³⁴Cl in the d5/2–s1/2–d3/2 shell model with a Gaussian force, spin 2

³⁴Cl is modelled as nine protons and nine neutrons outside an inert ¹⁶O core, in the finite basis of the orbits 0d5/2, 1s1/2 and 0d3/2 at ε = 0, 0.9 and 5.1 MeV. They interact only through the force v exp(−r₁₂²/(0.6 b)²), for oscillator orbitals of length b, with v = −72, −48, 24 and 120 MeV in triplet-even, singlet-even, triplet-odd and singlet-odd states. Bound E, the lowest of the 1,084 levels with spin I = 2.

Bounds are rounded outwards (lower ones down, upper ones up). Gaps come from the printed numbers, and each set of other percentages is rounded to sum to 100%, counting any unlisted rest.

Diagonal elements of the interaction V, in MeV:
d5/2–d5/2, J = 0…5: −1.52, −0.50, −0.29, −0.68, −0.13, −1.63
d5/2–s1/2, J = 2, 3: −0.06, −1.43 (T = 0) and −0.50, 0.17 (T = 1)
d5/2–d3/2, J = 1…4: −2.88, −1.36, −0.48, −1.63 (T = 0) and 0.31, −0.03, 0.11, −0.85 (T = 1)
s1/2–s1/2, J = 0, 1: −1.35, −2.02
s1/2–d3/2, J = 1, 2: −1.43, −0.52 (T = 0) and 0.17, −0.28 (T = 1)
d3/2–d3/2, J = 0…3: −0.91, −0.54, −0.16, −1.28
Between J = 0 pairs in d5/2, s1/2, d3/2, V ≈ [−1.52, −0.53, −1.49; −0.53, −1.35, −0.43; −1.49, −0.43, −0.91].

Average over all determinants of protons (d5/2)⁶ (s1/2)² (d3/2)¹, neutrons (d5/2)⁶ (s1/2)² (d3/2)¹. Pair counts times means of the unrounded V, isospin 0 then 1, are 21·(−1.1536) + 45·(−0.2748) for d5/2–d5/2, 12·(−0.8602) + 36·(−0.1107) for d5/2–s1/2, 6·(−1.3971) + 18·(−0.2547) for d5/2–d3/2, 3·(−2.0197) + 3·(−1.3465) for s1/2–s1/2, 2·(−0.8602) + 6·(−0.1107) for s1/2–d3/2 and (5/8)·(−1.0562) + (3/8)·(−0.2883) for d3/2–d3/2. With Σε = 13.8, this centroid, taken without regard to spin, is −63.32.

H is the sum over 153 pairs of V + (ε₁ + ε₂)/17, whose lowest eigenvalues, with their (J, T), are at least −4.307 (1, 0), −2.817 (0, 1), −2.233 (3, 0), −2.053 (2, 0), −1.936 (1, 0), −1.635 (5, 0), −1.473 (1, 0), −1.361 (2, 1) and −1.335 (4, 0). So E ≥ 153·(−4.307) ≥ −658.98. By Yang's bound one pair state holds at most 18·8/(2·24) = 3 pairs, so filling the multiplets gives E ≥ 9·(−4.307) + 9·(−2.817) + 21·(−2.233) + 15·(−2.053) + 9·(−1.936) + 33·(−1.635) + 9·(−1.473) + 45·(−1.361) + 3·(−1.335) ≥ −291.69.

Minimizing ⟨H⟩ over two-body density matrices that obey necessary conditions gives a lower bound. Coupled to good angular momentum, the matrix has 63 entries, with ⟨I²⟩ = 6 (which fixes the spin only on average). D, Q and G require ⟨O†O⟩ ≥ 0 for O = aa, a†a† and a†a, and T1 and T2 require ⟨O†O + OO†⟩ ≥ 0 for a†a†a† and a†a†a, in blocks labelled by the rank and isospin of O. Where a row's optimum clearly violates a block not yet imposed, one is named.
conditions | blocks, largest size | E ≥ | gap | violated eigenvalue | time
D | 10, 5 | −507.47 | 9808% | G(0, 1): −18 | 30 ms
DQ | 20, 5 | −89.04 | 551% | G(0, 1): −1.6 | 60 ms
DG | 22, 8 | −70.00 | 130% | Q(0, 1): −0.20 | 90 ms
DQG | 32, 8 | −68.09 | 88% | T2(3/2, 1/2): −0.11 | 0.1 s
+T1 | 45, 22 | −68.08 | 87% | T2(3/2, 1/2): −0.088 | 0.2 s
+T2 | 60, 66 | −67.19 | 68% | – | 1 s
From above, diagonalization (5,052 states, 2 s) gives −64.13. So −67.19 ≤ E ≤ −64.13 MeV, with the lower bound from the +T2 row, whose own certificate isn't printed. Gaps to that upper bound are shares of 4.52 MeV, the depth of V's lowest eigenvalue.

In the trial state, the DQG certificate's squares make up its gap of 3.96 MeV (G 90%, Q 10%). Of its 12 G blocks, these matter most. Listed, from unrounded values, are the lowest eigenvalue at the DQ optimum, the MeV lost if the block is dropped, its squares' value in the trial state, and the main transitions in its leading square.
block | eigenvalue | loss | value | transitions
(0, 1) | −1.65 | 5.1 | 1.30 | 61% d5/2→d5/2, 27% d3/2→d3/2, 12% s1/2→s1/2
(1, 1) | −0.56 | 1.8 | 1.35 | 53% d3/2→d5/2, 23% d5/2→d5/2, 14% s1/2→s1/2
(1, 0) | −0.13 | 1.3 | 0.15 | 76% d3/2→d5/2, 11% d5/2→d5/2, 5% s1/2→s1/2
(3, 0) | −0.26 | 0.83 | 0.36 | 54% d5/2→d5/2, 37% d3/2→d5/2, 7% d3/2→d3/2
(2, 0) | −0.51 | 0.70 | 0.21 | 46% d3/2→d5/2, 43% d3/2→s1/2, 5% s1/2→d3/2
(2, 1) | −0.52 | 0.12 | 0.14 | 38% d3/2→d5/2, 19% d5/2→d5/2, 18% s1/2→d5/2

The orbits' occupations (uncertified), and the number of pairs in the fullest J = 0 isotriplet:
optimum | d5/2 | s1/2 | d3/2 | pairs
DQ | 10.89 | 3.11 | 4.00 | 2.45
DQG | 11.24 | 3.76 | 2.99 | 3.03
+T1 | 11.21 | 3.75 | 3.04 | 3.06
+T2 | 11.27 | 3.82 | 2.91 | 3.07
diagonalization | 11.71 | 3.92 | 2.36 | 2.97

The lowest level of each of these spins, with the same H, has these two lower bounds and upper bound:
I | DQG | +T2 | E ≤
0 | −68.51 | −67.45 | −65.49
1 | −68.40 | −67.56 | −65.05
2 | −68.09 | −67.19 | −64.13
3 | −67.58 | −66.57 | −65.39
4 | −66.87 | −65.67 | −62.00
5 | −65.94 | −64.52 | −62.58
6 | −64.72 | −63.09 | −60.72
These figures can't order I = 1, 2, 3 or 4 against I = 0. Above the I = 0 level, I = 5 lies at 0.97 to 4.87 and I = 6 lies at 2.40 to 6.73 MeV. A mixture of the I = 0 and 3 trial states has the same ⟨I²⟩ as I = 2 and an energy of at most −65.44, so no further positivity condition could lift that spin's bound above that energy.